A lower bound worked in full for BiH₃⁺ with Bi–H1 at 2.6 Å, (3e, 3o)

The model geometry is C3v, with these bond lengths in Å: each Bi–H 1.76. Angle: H1–Bi–H2 109°. From there Bi–H1 is set to 2.6 Å, the pieces moving rigidly. H is the Coulomb Hamiltonian of 3 electrons in the 3 natural orbitals of a ²A′ CASSCF/def2-SVP (core potential on Bi) solution, with 11 inner orbitals (7 a′, 4 a″) kept full.

Orbitals (Cs labels; main atomic weights):
1 (a′): mixed; Bi 6p 49%, Bi 6s 20%, H1 1s 17%
2 (a′): nonbonding; H1 1s 55%, Bi 6p 34%
3 (a′): σ*(Bi–H1); Bi 6p 69%, H1 1s 27%

With E_pq = Σ_σ a†_pσ a_qσ, and leaving out the constant energy of the nuclei and inner orbitals, H = Σ h_pq E_pq + ½ Σ (pq|rs)(E_pq E_rs − δ_qr E_ps). The integrals below, rounded to whole millihartrees (mEh), define this finite model, whose lower bounds say nothing about the continuum. Those not related to them by permutation symmetry are zero.
h₁₁ = −1219, h₂₂ = −1115, h₃₃ = −1015, h₁₂ = 26, h₁₃ = 32, h₂₃ = −3
(11|11) = 329, (22|22) = 367, (33|33) = 339, (11|22) = 297, (11|33) = 306, (22|33) = 322
(12|12) = 82, (13|13) = 41, (23|23) = 101
(11|12) = 4, (11|13) = −19, (11|23) = −5, (12|13) = −21, (12|22) = −64, (12|23) = 79, (12|33) = −22, (13|22) = 35, (13|23) = −31, (13|33) = −3, (22|23) = −75, (23|33) = −13

Enclose its lowest doublet energy E by a trial state and a certificate short enough to check.

Energy bounds are rounded outwards (lower ones down, upper ones up), and floors on eigenvalues and the certificate's constant are rounded down. Gaps come from the printed energies.

The determinant Φ with occupations |210⟩ has E₀ = 2h₁₁ + h₂₂ + (11|11) + 2(11|22) − (12|12) = −2712. These orthogonal functions have its spin:
E₃₂E₂₁Φ, with squared norm 2 and coupling to Φ h₁₃ + (11|13) + (12|23) + (13|22) = 127
E₃₁²Φ/2, with coupling to Φ (13|13) = 41, lies −2h₁₁ + 2h₃₃ − (11|11) + (33|33) − 2(11|22) + 2(22|33) + (12|12) − (23|23) = 449 above it
E₃₁E₃₂Φ, with coupling to Φ (13|23) = −31
On Φ and these, H − E₀ has the lower triangle [0; 127, 655; 41, −94, 449; −31, −21, −13, 373]. The coefficients 1, −0.19, −0.12, 0.06 give E ≤ −2712 − 33.9865/1.0902 ≤ −2743.17. Full CI, which is numerically exact, gives E ≤ −2748.896, so the correlation energy E₀ − E is 36.896 mEh.

On 3 electrons, H is a sum over pairs of K = (h + h′)/2 + v, where h and h′ act on the pair's two electrons and v is their repulsion. A doublet has on average 1.5 singlet and 1.5 triplet pairs. Each costs at least K's lowest eigenvalue for its spin (the D condition). The normalized pair 11 has 2×(−1219)/2 + 329 = −890.0, and 12 has (−1219 − 1115)/2 + 297 ± 82. Here are K's blocks, as rounded lower triangles, each with a floor on its eigenvalues that was proved by exact elimination.
Singlet 11, 12, 13, 22, 23, 33: [−890.0; 24.0, −788.0; −4.2, −27.5, −770.0; 82.0, −72.1, 111.7, −748.0; −29.7, 130.0, −40.0, −108.2, −642.0; 41.0, −43.8, 18.4, 101.0, −20.5, −676.0] ≥ −960.9
Triplet 12, 13, 23: [−952.0; 14.5, −852.0; 28.0, 22.0, −844.0] ≥ −959.6
So E ≥ −1.5×960.9 − 1.5×959.6 ≥ −2880.8, a gap of 358% of the correlation energy.

Holes give the Q condition. The full shell has the Fock elements F₁₁ = −1219 + 329 + 2×297 − 82 + 2×306 − 41 = 193, F₂₂ = −1115 + 367 + 2×297 − 82 + 2×322 − 101 = 307, F₃₃ = −1015 + 339 + 2×306 − 41 + 2×322 − 101 = 438, F₁₂ = −47, F₁₃ = 1 and F₂₃ = −80, and the energy tr(h + F) = −2411. Its 3 holes have −F for h and the same repulsion, and form 1.5 singlet and 1.5 triplet pairs.
Singlet 11, 12, 13, 22, 23, 33: [136.0; 38.9, 129.0; −27.6, 14.0, 31.5; 82.0, −57.3, 111.7, 60.0; −29.7, 113.5, −29.5, −49.5, 50.5; 41.0, −43.8, −4.9, 101.0, 38.2, −99.0] ≥ −178.6
Triplet 12, 13, 23: [−35.0; 56.0, −50.5; 44.5, 32.5, −151.5] ≥ −168.4
So E ≥ −2411 − 1.5×178.6 − 1.5×168.4 = −2931.5, a gap of 495%.

Subtracting squares first does better. Let γ_pq = ⟨E_pq⟩ and Γ_pq,rs = Σ_στ ⟨a†_pσ a†_qτ a_sτ a_rσ⟩ = Γ_qp,sr = Γ_rs,pq in a real state, so that ⟨H⟩ = Σ h_pq γ_pq + ½ Σ (pr|qs) Γ_pq,rs. ‖B‖² is ⟨B†B⟩ summed over any spin components, and P†_pq = a†_p↑a†_q↓ + a†_q↑a†_p↓ (one term if p = q).
s₁ = ‖P†₁₂ − 0.43P†₂₂ + 0.37P†₂₃ − 0.11P†₃₃‖² = 2.4708 − γ₁₁ − 1.3218γ₂₂ − 0.149γ₃₃ + 0.86γ₁₂ − 0.74γ₁₃ + 0.3996γ₂₃ + Γ₁₂,₁₂ + Γ₁₂,₂₁ + 0.09245Γ₂₂,₂₂ + 0.1369Γ₂₃,₂₃ + 0.1369Γ₂₃,₃₂ + 0.00605Γ₃₃,₃₃ − 0.86Γ₁₂,₂₂ + 0.74Γ₁₂,₂₃ + 0.74Γ₁₂,₃₂ − 0.22Γ₁₂,₃₃ − 0.3182Γ₂₂,₂₃ + 0.0473Γ₂₂,₃₃ − 0.0814Γ₂₃,₃₃
s₂ = ‖P†₂₂ + 0.72P†₁₁ + 0.12P†₃₃ − 0.08P†₂₃‖² = 1.5456 − 0.5184γ₁₁ − 1.0064γ₂₂ − 0.0208γ₃₃ + 0.1792γ₂₃ + 0.2592Γ₁₁,₁₁ + 0.5Γ₂₂,₂₂ + 0.0064Γ₂₃,₂₃ + 0.0064Γ₂₃,₃₂ + 0.0072Γ₃₃,₃₃ + 0.72Γ₁₁,₂₂ − 0.1152Γ₁₁,₂₃ + 0.0864Γ₁₁,₃₃ − 0.16Γ₂₂,₂₃ + 0.12Γ₂₂,₃₃ − 0.0192Γ₂₃,₃₃
s₃ = ‖P†₁₁ + 0.2P†₁₃ + 0.14P†₃₃ − 0.07P†₂₃‖² = 1.1094 − 1.04γ₁₁ − 0.0049γ₂₂ − 0.0645γ₃₃ + 0.028γ₁₂ − 0.456γ₁₃ + 0.0196γ₂₃ + 0.5Γ₁₁,₁₁ + 0.04Γ₁₃,₁₃ + 0.04Γ₁₃,₃₁ + 0.0049Γ₂₃,₂₃ + 0.0049Γ₂₃,₃₂ + 0.0098Γ₃₃,₃₃ + 0.4Γ₁₁,₁₃ − 0.14Γ₁₁,₂₃ + 0.14Γ₁₁,₃₃ − 0.028Γ₁₃,₂₃ − 0.028Γ₁₃,₃₂ + 0.056Γ₁₃,₃₃ − 0.0196Γ₂₃,₃₃

In ⟨H⟩ − 98.2s₁ − 89.6s₂ − 88.4s₃, these coefficients change:
constant: −2.4708×98.2 − 1.5456×89.6 − 1.1094×88.4 ≥ −479.19
γ₁₁: −1219 + 98.2 + 0.5184×89.6 + 1.04×88.4 ≈ −982.42
γ₂₂: −1115 + 1.3218×98.2 + 1.0064×89.6 + 0.0049×88.4 ≈ −894.59
γ₃₃: −1015 + 0.149×98.2 + 0.0208×89.6 + 0.0645×88.4 ≈ −992.8
γ₁₂: 52 − 0.86×98.2 − 0.028×88.4 ≈ −34.93
γ₁₃: 64 + 0.74×98.2 + 0.456×88.4 ≈ 176.98
γ₂₃: −6 − 0.3996×98.2 − 0.1792×89.6 − 0.0196×88.4 ≈ −63.03
Γ₁₁,₁₁: 164.5 − 0.2592×89.6 − 0.5×88.4 ≈ 97.08
Γ₁₂,₁₂: 297 − 98.2 = 198.8
Γ₁₂,₂₁: 82 − 98.2 = −16.2
Γ₁₃,₁₃: 306 − 0.04×88.4 ≈ 302.46
Γ₁₃,₃₁: 41 − 0.04×88.4 ≈ 37.46
Γ₂₂,₂₂: 183.5 − 0.09245×98.2 − 0.5×89.6 ≈ 129.62
Γ₂₃,₂₃: 322 − 0.1369×98.2 − 0.0064×89.6 − 0.0049×88.4 ≈ 307.55
Γ₂₃,₃₂: 101 − 0.1369×98.2 − 0.0064×89.6 − 0.0049×88.4 ≈ 86.55
Γ₃₃,₃₃: 169.5 − 0.00605×98.2 − 0.0072×89.6 − 0.0098×88.4 ≈ 167.39
Γ₁₁,₁₃: −38 − 0.4×88.4 = −73.36
Γ₁₁,₂₂: 82 − 0.72×89.6 ≈ 17.49
Γ₁₁,₂₃: −42 + 0.1152×89.6 + 0.14×88.4 ≈ −19.3
Γ₁₁,₃₃: 41 − 0.0864×89.6 − 0.14×88.4 ≈ 20.88
Γ₁₂,₂₂: −128 + 0.86×98.2 ≈ −43.55
Γ₁₂,₂₃: 158 − 0.74×98.2 ≈ 85.33
Γ₁₂,₃₂: 70 − 0.74×98.2 ≈ −2.67
Γ₁₂,₃₃: −62 + 0.22×98.2 ≈ −40.4
Γ₁₃,₂₃: −44 + 0.028×88.4 ≈ −41.52
Γ₁₃,₃₂: −62 + 0.028×88.4 ≈ −59.52
Γ₁₃,₃₃: −6 − 0.056×88.4 ≈ −10.95
Γ₂₂,₂₃: −150 + 0.3182×98.2 + 0.16×89.6 ≈ −104.42
Γ₂₂,₃₃: 101 − 0.0473×98.2 − 0.12×89.6 ≈ 85.6
Γ₂₃,₃₃: −26 + 0.0814×98.2 + 0.0192×89.6 + 0.0196×88.4 ≈ −14.55
Sharing each, unrounded, among its equal moments gives new integrals, and a new K.
Singlet 11, 12, 13, 22, 23, 33: [−788.26; −6.69, −755.90; 10.70, −41.76, −647.68; 17.49, −43.14, 111.72, −635.35; −13.65, 85.58, −59.26, −96.12, −549.60; 20.88, −28.56, 54.83, 85.60, −32.58, −658.01] ≥ −792.31
Triplet 12, 13, 23: [−723.50; 0.24, −722.61; −0.24, 0.27, −722.70] ≥ −723.67
So E ≥ −479.19 − 1.5×792.31 − 1.5×723.67 = −2753.16, a gap of 12%, and with the short trial state −2753.16 ≤ E ≤ −2743.17.

What each square buys, with the weights optimized afresh each time:
square | E ≥ with those up to it | E ≥ with all but it
s₁ | −2818.4 | −2839.5
s₂ | −2774.7 | −2798.7
s₃ | −2753.2 | −2774.7

A semidefinite program over all squares of aa, a†a† and a†a (DQG) certifies −2749.692 (a gap of 2.2%, in 0.04 s). Adding T1 and T2′, the sums of two squares of cubic operators whose three-electron terms cancel, gives −2748.897 (exact but for rounding).